Raising a lower bound one operator at a time: one C–H σ bond and one C–N σ bond of nitrosomethane with its C–N bond stretched to 2.30 Å, in a state of higher spin

Nitrosomethane (CH₃NO, SMILES CN=O), with its C–N bond stretched from 1.44 to 2.30 Å. Bond lengths in Å: C–H6 1.09. We keep 4 electrons in 4 localized RHF/6-31G* orbitals, and freeze the other 20. Filled in the mean field: 1 = σ(C–H6), 2 = σ(C–N). Empty: 3 = σ*(C–N), 4 = σ*(C–H6).

Let a_p and b_p remove an up and a down electron from orbital p, and E_pq = a_p†a_q + b_p†b_q. Then H = Σ h_pq E_pq + ½ Σ (pq|rs) (E_pq E_rs − δ_qr E_ps) is defined by these rounded integrals, with h_pq = h_qp and (pq|rs) = (qp|rs) = (rs|pq). Any others are set to zero. That can drop small repulsion integrals, apart from their mean field, which we add to h. With that and the rounding, this H is only a model of the active space. Energies are in millihartree.
h11 = −2016, h22 = −1572, h33 = −1360, h44 = −1121, h12 = −45, h13 = −33, h14 = −109, h23 = −160, h24 = −32, h34 = −44
(11|11) = 697, (11|22) = 318, (11|33) = 363, (11|44) = 636, (22|22) = 498, (22|33) = 468, (22|44) = 312, (33|33) = 482, (33|44) = 359, (44|44) = 634
(12|12) = 15, (13|13) = 22, (14|14) = 154, (23|23) = 170, (24|24) = 12, (34|34) = 19
(11|12) = −9, (11|13) = −4, (11|14) = 5, (11|23) = 118, (11|24) = 27, (11|34) = −2, (22|12) = 21, (22|13) = 20, (22|14) = 55, (22|23) = −59, (22|24) = −6, (22|34) = 11, (33|12) = 16, (33|13) = 15, (33|14) = 77, (33|23) = −15, (33|24) = −6, (33|34) = 4, (44|12) = −10, (44|13) = −5, (44|14) = −16, (44|23) = 116, (44|24) = 23, (44|34) = −6
(12|13) = 18, (12|14) = 15, (12|23) = 4, (12|24) = 7, (12|34) = 12, (13|14) = 7, (13|23) = 2, (13|24) = 10, (13|34) = 17, (14|23) = 39, (14|24) = −11, (14|34) = −7, (23|24) = 10, (23|34) = −11, (24|34) = 12

Here we take a higher spin than the mean field has, and keep the same orbitals and geometry.

E₀ is the lowest energy of this finite-basis H for N↑ = 3 up and N↓ = 1 down electrons. Write u_p = a_p†a_p and d_p = b_p†b_p for the occupations. ⟨H⟩ is linear in the moments, the expectation values of normal-ordered products, which make up the reduced density matrices (RDMs). As H is real, we can take the state to be real, so that a product and its adjoint have the same moment. Minimizing ⟨H⟩ over all values of the moments that meet a chosen set of necessary conditions is a semidefinite program, and gives a lower bound (the variational 2-RDM method, or bootstrap).

The N-representability conditions that we impose are:
- Sum rules: ⟨(N↑ − 3)X⟩ = ⟨(N↓ − 1)X⟩ = 0, where X is 1, a_p†a_q or b_p†b_q.
- Box bounds: a product of occupations has a moment between 0 and 1, and any other moment is within ±0.5.
- ⟨A†A⟩ ≥ 0 for each single operator A that is a product of one or two creators or annihilators.
- The square O†O has ⟨O†O⟩ ≥ 0 for every real combination O of the operators in a chosen basis, so that their moment matrix ⟨A†B⟩ is positive semidefinite. It has a block for each way of changing N↑ and N↓: a†a (with b†b and 1), a†b, b†a, aa, ba, bb, a†a†, a†b†, b†b†, a, b, a† and b†. Complete blocks give the P (pair), Q (hole pair) and G (particle–hole) conditions.

This H is small enough to diagonalize, so we do that first. To make a trial state, we take the main kets of the exact lowest state, and optimize and round their amplitudes. This trial state, which we don't normalize, gives an upper bound. In its kets, pq creates the singlet pair a_p†b_q† + a_q†b_p†, pp creates a_p†b_p†, and a lone p creates a_p†.
ψ = 500|11 2 3⟩ − 45|44 2 3⟩ + 38|11 2 4⟩ − 20|22 1 3⟩ − 16|34 1 2⟩ + 8|22 1 4⟩ − 7|22 3 4⟩ − 6|33 1 4⟩ − 5|23 1 4⟩ − 5|44 1 3⟩ + 4|33 2 4⟩ + 4|44 1 2⟩
Its energy is U ≈ −4664.672, and its correlation energy, counted from the determinant of its most occupied natural orbitals, is 15.2. The orbitals hold 1.98, 1.00, 0.99 and 0.02 electrons, each rounded separately. By the gap we mean U minus the lower bound, and by a gain or loss a rise or fall of the lower bound. We also solve with complete blocks beforehand, and use that bound and E₀ to judge our progress and decide when to stop.

We start from an empty basis, and add 36 operators by a quick search that, after each solve, takes the candidate with the highest estimated gain per operator. That gives this basis:
Complete blocks: bb, a†a†, a†b†
Block a†b: a1†b2, a1†b3, a4†b2, a4†b3, a4†b4
Block ba: b2a1, b3a1, b4a1
The bound is then −4685.32.

At each step we look for single operators or small groups that would rule out the current minimizer, and shortlist them, mainly by cheap estimates that use ψ. We try each candidate by solving again, and keep the one that raises the bound most per operator. Those that we show or work through are picked afterwards: the winner, and a sample that favours large gains and violations. Choices are made before rounding, and ties or very near ties are broken arbitrarily. Gains, losses and computed bounds follow from the rounded gaps, so a very small gain or loss shows as zero. Moments, matrix entries, weights and other diagnostics are each rounded from unrounded values, so they can disagree in the last digits, or show as zero when small. Numbers are computed in floating point unless they are called proved. Proved bounds are rounded outwards, and the windows between them come from the printed numbers, as do percentages. By the minimizer we mean the optimal moments, taken near their analytic centre if they aren't unique.

The dual solution is a certificate: it writes ⟨H⟩ as the bound plus nonnegative terms, such as weighted squares. A term's slack is its value in ψ, so the slacks add up to the gap and show where the bound, or ψ, falls short. In a tight certificate, an operator's square can therefore have a large weight only if the operator nearly annihilates ψ. A certificate's split into squares isn't unique, so squares that we quote in different places can come from different splits. If a square averages to −v at the minimizer, forcing it up to zero should raise the bound by about kv²/2, where k is its stiffness. A new operator often gains more than that, since it allows other squares too. One extra solve gives the stiffness of every square: 1/k = gᵀ(∇²Φ)⁻¹g, where g is the gradient of that average with respect to the independent moments, and Φ = −μ Σ log det is the interior-point solver's barrier, summed over the blocks and scalar inequalities, at the central path's point with μ = gap/200.

Step 1. The gap is 20.65. We try 30 candidates, and show 9.
Terms with most slack, taking at most one from each block: the square of a1†b1† − 0.39 a1†b2† − 0.33 a4†b1† + 0.26 a4†b4† + … with weight 318 has 11.
(a) The minimizer has ⟨d4a1†a4⟩ = 0.034 (0.003 in ψ; coefficient −32 in ⟨H⟩, counting every term with this moment), ⟨d4⟩ = 0.000, ⟨u1d4⟩ = 0.000 and ⟨u4d4⟩ = 0. For O = a1†b4 + a4†b4,
⟨O†O⟩ = [⟨d4⟩ − ⟨u1d4⟩] + [⟨d4⟩ − ⟨u4d4⟩] − 2⟨d4a1†a4⟩ = 0.000 + 0.000 − 0.068 = −0.068, against 0.0033 in ψ.
Adding a1†b4 would give the enlarged matrix the lowest eigenvalue −0.048, whose eigenvector's square has stiffness 1300, which suggests a gain of 1.5. It gains 5.41.
(b) The minimizer has ⟨a3†b3†b4a4⟩ = −0.08 (0.00 in ψ; coefficient 38 in ⟨H⟩), ⟨d3⟩ = 0.01, ⟨u3d4⟩ = 0.00 and ⟨u4d3⟩ = 0.00. For O = a3†b4 − a4†b3,
⟨O†O⟩ = [⟨d4⟩ − ⟨u3d4⟩] + [⟨d3⟩ − ⟨u4d3⟩] + 2⟨a3†b3†b4a4⟩ = 0.000 + 0.010 − 0.160 = −0.150, against less than 0.001 in ψ.
Adding a3†b4 would give eigenvalue −0.088 and stiffness 480, so we expect 1.9. It gains 1.81.
(c) The minimizer has ⟨a3†b4†b2a4⟩ = −0.07 (0.00 in ψ; coefficient 24 in ⟨H⟩), ⟨d2⟩ = 0.04 and ⟨u3d2⟩ = 0.04. For O = a3†b2 − a4†b4,
⟨O†O⟩ = [⟨d2⟩ − ⟨u3d2⟩] + [⟨d4⟩ − ⟨u4d4⟩] + 2⟨a3†b4†b2a4⟩ = 0.000 + 0.000 − 0.140 = −0.140, against 0.002 in ψ.
Adding a3†b2 would give eigenvalue −0.095 and stiffness 750, so we expect 3.4. It gains 2.41.
Gains from other candidates: a1†a4 and d4 → 2.92; a4†a1 and b1†b4 → 6.68; a3†b1 → 1.31; a3†b3 → 1.30; b3a3 and b4a4 → 5.94; b4a4 → 4.59.
We keep a1†b4, which moves an electron from σ*(C–H6) to σ(C–H6) and flips its spin.

Step 2. The gap is 15.24. We try 27 candidates, and show 9.
The off-diagonal moments that lower the minimizer's energy most, relative to ψ, are ⟨a1†b1†b4a4⟩ = −0.12 (−0.09 in ψ; coefficient 308 in ⟨H⟩), ⟨u3b1†b4⟩ = −0.058 (−0.031 in ψ; coefficient 154 in ⟨H⟩) and ⟨u2b1†b4⟩ = −0.062 (−0.031 in ψ; coefficient 110 in ⟨H⟩).
The minimizer has ⟨a3†b3†b4a4⟩ = −0.08 (0.00 in ψ; coefficient 38 in ⟨H⟩), ⟨d3⟩ = 0.00, ⟨d4⟩ = 0.00, ⟨u3d4⟩ = 0.00 and ⟨u4d3⟩ = 0.00. For O = a3†b4 − a4†b3,
⟨O†O⟩ = [⟨d4⟩ − ⟨u3d4⟩] + [⟨d3⟩ − ⟨u4d3⟩] + 2⟨a3†b3†b4a4⟩ = 0.000 + 0.000 − 0.160 = −0.160, against less than 0.001 in ψ.
Adding a3†b4 would give eigenvalue −0.091 and stiffness 440, so we expect 1.8. It gains 1.77.
Other candidates:
add | lowest eigenvector of the enlarged matrix | eigenvalue −v | eigenvector's square in ψ | k | kv²/2 | gain
a4†a1, b1†b4 | b1†b4 + 0.1 a4†a1 | −0.015 | 0.0025 | 32000 | 3.6 | 4.35
a2†b1 | 0.7 a2†b1 + 0.5 a1†b4 − 0.4 a4†b3 + 0.3 a1†b3 + … | −0.0077 | 0.0028 | 21000 | 0.62 | 1.06
a3†b2 | 0.7 a3†b2 − 0.5 a4†b4 + 0.4 a4†b3 − 0.1 a4†b2 + … | −0.10 | <0.001 | 750 | 3.8 | 2.35
a3†b3 | 0.7 a3†b3 − 0.7 a4†b4 + 0.2 a4†b2 + … | −0.081 | 0.0021 | 360 | 1.2 | 1.16
a4†b1 | 0.8 a1†b4 − 0.4 a4†b4 + 0.4 a4†b2 − 0.2 a4†b1 + … | −0.024 | 0.0027 | 10000 | 2.9 | 7.32
b1a1 | b4a1 + 0.2 b3a1 − 0.1 b2a1 + 0.07 b1a1 | −0.0036 | 0.0013 | 12000 | 0.08 | 0.34
b4a3 | 0.7 b4a1 − 0.7 b4a3 − 0.2 b3a1 + 0.1 b2a1 | −0.0030 | 0.0037 | 14000 | 0.06 | 0.11
b4a3, b2a4, b3a4 | 0.7 b4a3 + 0.5 b3a4 + 0.4 b2a4 − 0.04 b4a1 + … | −0.10 | 0.006 | 510 | 2.6 | 2.17
We keep a4†b1, which moves an electron from σ(C–H6) to σ*(C–H6) and flips its spin. To see why a1†b4 and a4†b1 go together, note that a1†b4|44 2 3⟩ = −a4†b1|11 2 3⟩. These kets have amplitudes −45 and 500 in ψ, so they cancel in a1†b4 − 0.09 a4†b1. Its square averages to 0 in ψ, against 0.0080 for a1†b4 alone. The new certificate has a4†b1 in the square of a1†b4 + 0.13 a1†b2 − 0.09 a4†b1 + 0.07 a4†b2 + …, with weight 1287, and its cross terms with a4†b1 supply 244 of the coefficient 308 of ⟨a1†b1†b4a4⟩ in ⟨H⟩.

Step 3. The gap is 7.92. We try 26 candidates, and show 7.
Terms with most slack: the square of a2†b3† − 0.97 a3†b1† − 0.82 a2†b1† + 0.81 a2†b2† + … with weight 40 has 5.1.
(a) The minimizer has ⟨a3†b4†b2a4⟩ = −0.08 (0.00 in ψ; coefficient 24 in ⟨H⟩), ⟨d2⟩ = 0.01, ⟨d4⟩ = 0.01, ⟨u3d2⟩ = 0.01 and ⟨u4d4⟩ = 0.01. For O = a3†b2 − a4†b4,
⟨O†O⟩ = [⟨d2⟩ − ⟨u3d2⟩] + [⟨d4⟩ − ⟨u4d4⟩] + 2⟨a3†b4†b2a4⟩ = 0.000 + 0.000 − 0.160 = −0.160, against 0.002 in ψ.
Adding a3†b2 would give eigenvalue −0.10 and stiffness 690, so we expect 3.5. It gains 2.43.
(b) The minimizer has ⟨d1⟩ = 0.980 (0.988 in ψ) and ⟨a2†b3†b1a4⟩ = −0.0032 (0.0000 in ψ; coefficient 20 in ⟨H⟩). For A = a2†b1 and B = a4†b3,
⟨A†A⟩ = ⟨d1⟩ − ⟨u2d1⟩ = 0.0003
⟨A†B⟩ = −⟨a2†b3†b1a4⟩ = 0.0032, ⟨B†B⟩ = ⟨d3⟩ − ⟨u4d3⟩ = 0.0001
So O = A − B has ⟨O†O⟩ = −0.0060, against 0 in ψ.
Adding a2†b1 would give eigenvalue −0.0055 and stiffness 53000, so we expect 0.80. It gains 1.33.
Gains from other candidates: a3†a4, b2†b3 and b4†b3 → 2.27; a3†a4 and b4†b3 → 1.29; a2†b2 → 0.37; a3†b3 → 1.98; a3†b4 → 1.95.
We keep a3†b2, which moves an electron from σ(C–N) to σ*(C–N) and flips its spin. The new certificate has a3†b2 in the square of a1†b3 + 0.36 a1†b2 + 0.35 a1†b4 − 0.19 a4†b4 + 0.11 a3†b2 + …, with weight 406, and its cross terms with a3†b2 supply 17 of the coefficient 24 of ⟨a3†b4†b2a4⟩ in ⟨H⟩.

Step 4. The gap is 5.49. We try 24 candidates, and show 11.
Slack in each block or other part of the certificate, leaving out any that rounds to zero: single operators 0.1, ba 0.1, a†b† 5.3.
Terms with most slack: the square of a3†b2† + 0.84 a2†b3† − 0.65 a3†b1† + 0.65 a2†b2† + … with weight 98 has 3.2.
(a) The minimizer has ⟨d3a1†a3⟩ = 0.0019 (−0.0002 in ψ; coefficient 30 in ⟨H⟩), ⟨u1d3⟩ = 0.0001 and ⟨u3d3⟩ = 0.0002. For O = b3a1 − b3a3,
⟨O†O⟩ = ⟨u1d3⟩ + ⟨u3d3⟩ − 2⟨d3a1†a3⟩ = 0.0001 + 0.0002 − 0.0038 = −0.0035, against 0.0012 in ψ.
Adding b3a3 would give eigenvalue −0.0018 and stiffness 20000, so we expect 0.03. It gains 0.05.
(b) The minimizer has ⟨a1†b1†b4a2⟩ = 0.004 (0.000 in ψ; coefficient 30 in ⟨H⟩) and ⟨d1⟩ = 0.982 (0.988 in ψ). For A = a1†b4, B = a2†b1 and C = a4†b1,
⟨A†A⟩ = ⟨d4⟩ − ⟨u1d4⟩ = 0.0073
⟨A†B⟩ = −⟨a1†b1†b4a2⟩ = −0.0039, ⟨B†B⟩ = ⟨d1⟩ − ⟨u2d1⟩ = 0.002
⟨A†C⟩ = −⟨a1†b1†b4a4⟩ = 0.085, ⟨B†C⟩ = −⟨d1a2†a4⟩ = 0.005, ⟨C†C⟩ = ⟨d1⟩ − ⟨u4d1⟩ = 0.97
So O = A + 0.8B − 0.1C has ⟨O†O⟩ = −0.0058, against 0.00010 in ψ.
Adding a2†b1 would give eigenvalue −0.0057 and stiffness 63000, so we expect 1.0. It gains 1.74.
Gains from other candidates: a2†a4 and b2†b4 → 0.43; a2†b2 → 0.73; a2†b2, a2†b3 and a3†b3 → 4.26; a2†b2, a2†b3 and a3†b4 → 3.65; a2†b4 → 1.66; a3†b1 → 0.71; a3†b3 → 1.10; a3†b4 → 1.07; b3a2 → 0.03.
We keep a2†b1, which moves an electron from σ(C–H6) to σ(C–N) and flips its spin. The new certificate has a2†b1 in the square of a1†b4 + 0.39 a2†b1 + 0.32 a4†b4 − 0.08 a4†b1 + …, with weight 623, and its cross terms with a2†b1 supply 38 of the coefficient 54 of ⟨d1a2†a4⟩ in ⟨H⟩.

Step 5. The gap is 3.75. We try 22 candidates.
Terms with most slack: the square of a3†b2† − 0.71 a3†b1† − 0.6 a2†b1† − 0.52 a2†b4† + … with weight 121 has 2.4.
Off the diagonal, the energy is lowered most by ⟨a3†b3†b4a4⟩ = −0.06 (0.00 in ψ; coefficient 38 in ⟨H⟩), ⟨a3†b4†b3a4⟩ = −0.05 (0.00 in ψ; coefficient 38 in ⟨H⟩) and ⟨a2†b2†b3a3⟩ = −0.0033 (−0.0002 in ψ; coefficient 340 in ⟨H⟩).
As a check, we then solve for each operator not yet in block a†b, with these gains: a1†b1 → 0.15; a2†b2 → 0.25; a2†b3 → 0.42; a2†b4 → 0.45; a3†b1 → 1.20; a3†b3 → 1.44; a3†b4 → 1.81.
And for each not yet in block ba: b1a1 → 0.08; b1a2 → 0.00; b2a2 → 0.00; b3a2 → 0.01; b4a2 → 0.05; b1a3 → 0.00; b2a3 → 0.02; b3a3 → 0.04; b4a3 → 0.01; b1a4 → 0.02; b2a4 → 0.00; b3a4 → 0.00; b4a4 → 0.08.
The best of these is also the best of our candidates. We keep a3†b4, which moves an electron from σ*(C–H6) to σ*(C–N) and flips its spin. Since a3†b4 takes an electron from the nearly empty σ*(C–H6), it nearly annihilates ψ, and its square averages to only 0.0001 there. The new certificate has a3†b4 in the square of a3†b4 − 0.11 a3†b2 + 0.11 a2†b1 − 0.016 a4†b3 + …, with weight 778, and its cross terms with a3†b4 supply 24 of the coefficient 38 of ⟨a3†b3†b4a4⟩ in ⟨H⟩.

Step 6. The gap is 1.937. We try 23 candidates, and show 9.
Off the diagonal, the energy is lowered most by ⟨a3†b4†b3a4⟩ = −0.04 (0.00 in ψ; coefficient 38 in ⟨H⟩), ⟨a2†b3†b2a3⟩ = −0.0028 (−0.0002 in ψ; coefficient 340 in ⟨H⟩) and ⟨u3a1†a4⟩ = −0.005 (0.002 in ψ; coefficient 120 in ⟨H⟩).
The minimizer has ⟨a3†b4†b3a4⟩ = −0.04 (0.00 in ψ; coefficient 38 in ⟨H⟩). For A = b3†b4, B = a3†a4 and C = a2†a4,
⟨A†A⟩ = ⟨d4⟩ − ⟨d3d4⟩ = 0.01
⟨A†B⟩ = ⟨a3†b4†b3a4⟩ = −0.042, ⟨B†B⟩ = ⟨u4⟩ − ⟨u3u4⟩ = 0.01
⟨A†C⟩ = ⟨a2†b4†b3a4⟩ = −0.02, ⟨B†C⟩ = −⟨u4a2†a3⟩ = 0.00, ⟨C†C⟩ = ⟨u4⟩ − ⟨u2u4⟩ = 0.00
So O = A + 0.9B + 0.5C has ⟨O†O⟩ = −0.078, against 0.017 in ψ.
Adding a2†a4, a3†a4 and b3†b4 would give eigenvalue −0.038 and stiffness 780, so we expect 0.56. They gain 0.562.
Other candidates:
add | eigenvector | −v | in ψ | k | kv²/2 | gain
a3†a4, b3†b4 | 0.7 b3†b4 + 0.7 a3†a4 | −0.033 | 0.0085 | 1000 | 0.54 | 0.452
a1†b1 | 0.7 a1†b1 − 0.4 a4†b3 − 0.4 a1†b2 − 0.2 a3†b2 + … | −0.0016 | 0.00006 | 25000 | 0.032 | 0.170
a2†b2 | 0.7 a2†b2 − 0.5 a4†b4 + 0.5 a4†b3 − 0.1 a4†b2 + … | −0.032 | <0.0001 | 320 | 0.16 | 0.305
a2†b4 | 0.8 a2†b4 − 0.5 a4†b2 − 0.3 a4†b4 − 0.3 a4†b3 + … | −0.0062 | 0.00020 | 1800 | 0.035 | 0.508
a3†b3 | 0.7 a3†b3 − 0.7 a4†b4 + 0.2 a4†b2 + 0.06 a1†b4 + … | −0.046 | 0.0001 | 1000 | 1.1 | 1.097
b1a1 | 0.7 b3a1 + 0.6 b4a1 − 0.4 b2a1 + 0.04 b1a1 | −0.0011 | 0.00001 | 160000 | 0.10 | 0.087
b2a2, b4a3, b3a4 | 0.7 b3a4 + 0.6 b4a3 − 0.3 b2a2 + … | −0.041 | 0.0047 | 1000 | 0.84 | 0.766
b4a3, b3a4 | 0.7 b3a4 + 0.7 b4a3 + … | −0.037 | 0.0052 | 1000 | 0.68 | 0.607
We keep a3†b3, which flips the spin in σ*(C–N). Note that a3†b3|34 1 2⟩ = −a4†b1|11 2 3⟩ and a3†b3|23 1 4⟩ = a4†b1|11 2 3⟩. In ψ, |34 1 2⟩, |23 1 4⟩ and |11 2 3⟩ have amplitudes −16, −5 and 500, so they cancel in a3†b3 − 0.022 a4†b1. Its square averages to 0 in ψ, against 0.00048 for a3†b3 alone. The new certificate has a3†b3 in the square of a1†b3 − 0.58 a3†b3 − 0.43 a1†b2 + 0.14 a4†b4 + …, with weight 208, and its cross terms with a3†b3 supply 33 of the coefficient 38 of ⟨a3†b4†b3a4⟩ in ⟨H⟩.

Step 7. The gap is 0.840. We try 22 candidates, and show 8.
Terms with most slack: the square of a2†b1† + 0.9 a3†b1† + 0.86 a2†b4† + 0.51 a1†b1† + … with weight 177 has 0.33; the square of a2†b4 with weight 845 has 0.08.
(a) The minimizer has ⟨a2†b3†b2a4⟩ = 0.020 (0.000 in ψ; coefficient 20 in ⟨H⟩), ⟨d2⟩ = 0.003, ⟨d3⟩ = 0.001, ⟨u2d2⟩ = 0.002 and ⟨u4d3⟩ = 0.000. For O = a2†b2 + a4†b3,
⟨O†O⟩ = [⟨d2⟩ − ⟨u2d2⟩] + [⟨d3⟩ − ⟨u4d3⟩] − 2⟨a2†b3†b2a4⟩ = 0.001 + 0.001 − 0.040 = −0.038, against 0.0001 in ψ.
Adding a2†b2 would give eigenvalue −0.021 and stiffness 290, so we expect 0.064. It gains 0.191.
(b) The minimizer has ⟨a2†b3†b4a4⟩ = −0.004 (0.000 in ψ; coefficient 24 in ⟨H⟩). For A = a2†b4 and B = a4†b3,
⟨A†A⟩ = ⟨d4⟩ − ⟨u2d4⟩ = 0
⟨A†B⟩ = −⟨a2†b3†b4a4⟩ = 0.0045, ⟨B†B⟩ = ⟨d3⟩ − ⟨u4d3⟩ = 0.000
So O = A − B has ⟨O†O⟩ = −0.0090, against 0.00010 in ψ.
Adding a2†b4 would give eigenvalue −0.0056 and stiffness 2500, so we expect 0.039. It gains 0.529.
Gains from other candidates: a2†a4, b2†b3 and b3†b4 → 0.242; a2†a4 and b3†b4 → 0.182; a1†b1 → 0.109; a2†b3 → 0.430; a3†b1 → 0.094; b4a2 and b3a4 → 0.232.
We keep a2†b4, which moves an electron from σ*(C–H6) to σ(C–N) and flips its spin. Since a2†b4 takes an electron from the nearly empty σ*(C–H6), it nearly annihilates ψ, and its square averages to only 0.0001 there. The new certificate has a2†b4 in the square of a2†b4 − 0.19 a3†b4 + 0.17 a2†b1 − 0.06 a3†b3 + …, with weight 1025.

Step 8. The gap is 0.311. We try 22 candidates, and show 9.
The minimizer has ⟨a2†b4†b3a4⟩ = −0.013 (0.000 in ψ; coefficient 24 in ⟨H⟩), ⟨d3⟩ = 0.001, ⟨d4⟩ = 0.009, ⟨u2d3⟩ = 0.001 and ⟨u4d4⟩ = 0.008. For O = a2†b3 − a4†b4,
⟨O†O⟩ = [⟨d3⟩ − ⟨u2d3⟩] + [⟨d4⟩ − ⟨u4d4⟩] + 2⟨a2†b4†b3a4⟩ = 0.000 + 0.001 − 0.026 = −0.025, against 0.0019 in ψ.
Adding a2†b3 would give eigenvalue −0.019 and stiffness 640, so we expect 0.12. It gains 0.229.
Other candidates:
add | eigenvector | −v | in ψ | k | kv²/2 | gain
a2†a4, d2, b3†b2 | 0.7 a2†a4 − 0.6 b3†b2 + 0.3 d2 | −0.012 | 0.0014 | 680 | 0.049 | 0.050
a2†a4, b2†b4 | 0.9 a2†a4 + 0.5 b2†b4 | −0.0022 | 0.0025 | 1300 | 0.003 | 0.005
a2†a4, b3†b2, b3†b4 | 0.7 a2†a4 − 0.5 b3†b2 + 0.4 b3†b4 | −0.014 | 0.0030 | 620 | 0.061 | 0.086
a2†a4, b3†b4 | 0.8 a2†a4 + 0.6 b3†b4 | −0.0084 | 0.0038 | 1200 | 0.042 | 0.055
a2†b2 | 0.7 a2†b2 − 0.4 a4†b4 − 0.4 a4†b2 + 0.4 a4†b3 + … | −0.010 | <0.0001 | 690 | 0.035 | 0.111
b1a2, b2a2, b3a4 | 0.7 b3a4 − 0.7 b2a2 + 0.04 b1a2 + … | −0.012 | 0.0006 | 690 | 0.050 | 0.048
b2a2, b4a2, b3a4 | 0.7 b3a4 − 0.5 b2a2 + 0.4 b4a2 + 0.03 b3a1 + … | −0.015 | 0.0030 | 620 | 0.070 | 0.101
b3a2, b3a4 | 0.7 b3a4 − 0.7 b3a2 + … | −0.0049 | 0.00060 | 1400 | 0.017 | 0.019
We keep a2†b3, which moves an electron from σ*(C–N) to σ(C–N) and flips its spin.

With 8 operators added, the bound is −4664.754 and the gap is 0.082. We stop here, because little is left to gain in this way.

To judge what completing one block would gain, we can add up kv²/2 over the negative eigenvectors that it would have at the last minimizer:
block | lowest eigenvalue | Σ kv²/2 | gain
a†a | −0.0032 | 0.13 | 0.049
a†b | −0.0055 | 0.13 | 0.049
b†a | 0.0001 | 0 | 0.000
aa | 0.0012 | 0 | 0.000
ba | −0.0031 | 0.076 | 0.049
b†b† | 0.0014 | 0 | 0.000
Completing every block, which gives all of P, Q and G, would leave a gap of 0.033. Adding the T1 and T2 conditions as well, ⟨O†O + OO†⟩ ≥ 0 for every cubic O, would leave 0.033.

To see which of the first 7 choices still matter, we take each out of the final basis in turn:
operators | gain when added | loss if removed now
a1†b4 | 5.41 | 11.11
a4†b1 | 7.32 | 7.66
a3†b2 | 2.43 | 0.535
a2†b1 | 1.74 | 0.198
a3†b4 | 1.81 | 0.563
a3†b3 | 1.097 | 1.019
a2†b4 | 0.529 | 0.328

The sum-of-squares certificate for the conditions that we chose, rounded to rational numbers and verified in exact arithmetic, proves E₀ ≥ −4664.755. These are some of its main squares:
weight | operator | slack
1391 | a1†b4 − 0.09 a4†b1 + 0.06 a4†b4 + 0.06 a1†b2 + … | 0.0001
559 | a4†b4 + 0.31 a2†b1 − 0.06 a4†b3 + 0.03 a4†b1 + … | 0.0002
320 | a2†b4† + 0.49 a4†b1† + 0.4 a2†b1† − 0.27 a3†b4† + … | 0.029
289 | a1†b1† − 0.34 a4†b1† − 0.19 a2†b3† − 0.19 a2†b2† + … | 0.002
280 | a3†b2† + 0.63 a2†b3† + 0.46 a3†b3† + 0.29 a3†b4† + … | 0.005
134 | a3†b3† + 0.84 a2†b2† − 0.66 a2†b3† + 0.27 a3†b4† + … | 0.003
Note that a4†b4|34 1 2⟩ = a4†b1|11 2 3⟩. These kets have amplitudes −16 and 500 in ψ, so they cancel in a4†b4 + 0.032 a4†b1. Its square averages to 0 in ψ, against 0.0010 for a4†b4 alone.

With the trial state, we have proved −4664.755 ≤ E₀ ≤ −4664.672, a window of 0.083, or 0.55% of ψ's correlation energy. Our earlier diagonalization gave E₀ ≈ −4664.705, so the lower bound is off by 0.050 and the upper by 0.033.